Handy–Bessis bounds for the potential 8/r⁴ − 2/r³ − 0.25r + 6r² + 2r³ (four dimensions, ℓ = 3)

A particle in four dimensions has H = p² + V(r), with V = 8/r⁴ − 2/r³ − 0.25r + 6r² + 2r³ and ħ = 2m = 1. Its angular momentum is ℓ = 3. Bound the lowest level of this sector, E₀.

Bounds, including derived ones, are rounded outwards (lower ones down, upper ones up). Widths and widening factors come from the printed numbers.

The reduced radial function u obeys −u″ + Uu = Eu, with U = 8r⁻⁴ − 2r⁻³ + 15.75r⁻² − 0.25r + 6r² + 2r³, and vanishes at the origin faster than any power. The lowest state has no node, so μₜ = ∫rᵗu dr are the moments of a positive measure. For a test function h, (H − E)h = R with
  R = −h″ + (2r³ + 6r² − 0.25r + 15.75r⁻² − 2r⁻³ + 8r⁻⁴ − E)h.
At E = E₀, ∫Ru dr = 0. Taking h = rᵗ for any integer t gives
  2μₜ₊₃ + 6μₜ₊₂ − 0.25μₜ₊₁ − Eμₜ − 0.25(2t + 7)(2t − 9)μₜ₋₂ − 2μₜ₋₃ + 8μₜ₋₄ = 0
With μ₀ = 1, in terms of E, μ₁, μ₋₁, μ₂, μ₋₂, μ₃ and μ₋₃,
  μ₋₄ = (4E + μ₁ − 24μ₂ − 63μ₋₂ − 8μ₃ + 8μ₋₃)/32
  μ₋₅ = (4 + 4E − 95μ₁ + 16Eμ₋₁ − 56μ₂ − 63μ₋₂ − 8μ₃ − 212μ₋₃)/128
  μ₄ = 0.5Eμ₁ − 7.875μ₋₁ + 0.125μ₂ + μ₋₂ − 3μ₃ − 4μ₋₃
  μ₋₆ = (−760 − 148E − 485μ₁ + 32μ₋₁ + 32Eμ₋₁ + 824μ₂ + 2331μ₋₂ + 128Eμ₋₂ + 296μ₃ − 736μ₋₃)/1024

Their Hankel matrix must be positive, also when weighted by r. Where that fails, some h has R > 0, which the integral above forbids at E₀. At E = 28,
  h = 200r² − 1200r + 2424 − 1840r⁻¹ + 500r⁻² + r⁻³
  h″ = 400 − 3680r⁻³ + 3000r⁻⁴ + 12r⁻⁵
  R = 400r⁵ − 1200r⁴ − 2402r³ + 5564r² + 22954r − 61660 + 32101r⁻¹ + 28177.75r⁻² − 39776r⁻³ + 27947r⁻⁴ − 15716.25r⁻⁵ + 3998r⁻⁶ + 8r⁻⁷
R is positive for r > 0, with minimum 6.4 at r ≈ 1.32. As h > 0 too, the local energy E + R/h exceeds E, and E₀ > 28 (Barta).
At E = 30,
  h = 100r³ − 580r² + 1210r − 1102.6 + 470r⁻¹ − 80r⁻² + r⁻⁴
  h″ = 600r − 1160 + 940r⁻³ − 480r⁻⁴ + 20r⁻⁶
  R = 200r⁶ − 560r⁵ − 1085r⁴ + 2199.8r³ + 11421.9r² − 32389.35r + 24305.5 + 6939.5r⁻¹ − 22019.95r⁻² + 18347.45r⁻³ − 10570.8r⁻⁴ + 3920r⁻⁵ − 644.25r⁻⁶ − 2r⁻⁷ + 8r⁻⁸
R is positive for r > 0, with minimum 4.0 at r ≈ 1.31. Also h > 0, so E₀ > 30.
The table has the best bounds found as more moments are used, each with an exactly checked h. Diagonalization guides the search for E. The interval's width is relative to the first excitation energy in this sector, E₁ − E₀ ≈ 14.4.

moments | matrix size | E₀ | width | seconds
r⁻⁵ to r³ | 5 | ≥ 25.2 | — | 0.04
r⁻⁶ to r⁴ | 6 | ≥ 26.2 | — | 0.04
r⁻⁷ to r⁵ | 7 | ≥ 28.3 | — | 0.06
r⁻⁸ to r⁶ | 8 | [30.7, 51.6] | 1.5 | 0.09
r⁻⁹ to r⁷ | 9 | [30.7, 33.9] | 0.22 | 0.09
r⁻¹¹ to r⁹ | 11 | [32.42, 33.3] | 0.061 | 0.1
r⁻¹³ to r¹¹ | 13 | [32.623, 32.73] | 0.0074 | 0.2
r⁻¹⁵ to r¹³ | 15 | [32.647, 32.6698] | 0.0016 | 0.3
r⁻¹⁷ to r¹⁵ | 17 | [32.6642, 32.6673] | 2.2×10⁻⁴ | 0.4
r⁻²¹ to r¹⁹ | 21 | [32.66522, 32.665294] | 5.1×10⁻⁶ | 0.8

With moments from r⁻¹¹ to r⁹: leaving out the matrix weighted by r widens the interval to [30.2, 34.1], by a factor of 4.4.

Let E* be the lowest level for ℓ = 4. With test functions h,
  R = −h″ + (2r³ + 6r² − 0.25r + 24.75r⁻² − 2r⁻³ + 8r⁻⁴ − E)h
  2μₜ₊₃ + 6μₜ₊₂ − 0.25μₜ₊₁ − Eμₜ − 0.25(2t + 9)(2t − 11)μₜ₋₂ − 2μₜ₋₃ + 8μₜ₋₄ = 0
  μ₋₄ = (4E + μ₁ − 24μ₂ − 99μ₋₂ − 8μ₃ + 8μ₋₃)/32
  μ₋₅ = (4 + 4E − 95μ₁ + 16Eμ₋₁ − 56μ₂ − 99μ₋₂ − 8μ₃ − 356μ₋₃)/128
  μ₄ = 0.5Eμ₁ − 12.375μ₋₁ + 0.125μ₂ + μ₋₂ − 3μ₃ − 4μ₋₃
At E = 33,
  h = 50r² − 350r + 810 − 680r⁻¹ + 200r⁻² + r⁻³
  h″ = 100 − 1360r⁻³ + 1200r⁻⁴ + 12r⁻⁵
  R = 100r⁵ − 400r⁴ − 492.5r³ + 1937.5r² + 7667.5r − 24220.5 + 13633.5r⁻¹ + 14547.25r⁻² − 19923r⁻³ + 11590r⁻⁴ − 5827.25r⁻⁵ + 1598r⁻⁶ + 8r⁻⁷
R is positive for r > 0, with minimum 6.8 at r ≈ 1.38. Also h > 0, so E* > 33.
Moments from r⁻²¹ to r¹⁹ put E* in [37.92103, 37.921143], and E* − E₀ in [5.255736, 5.255923].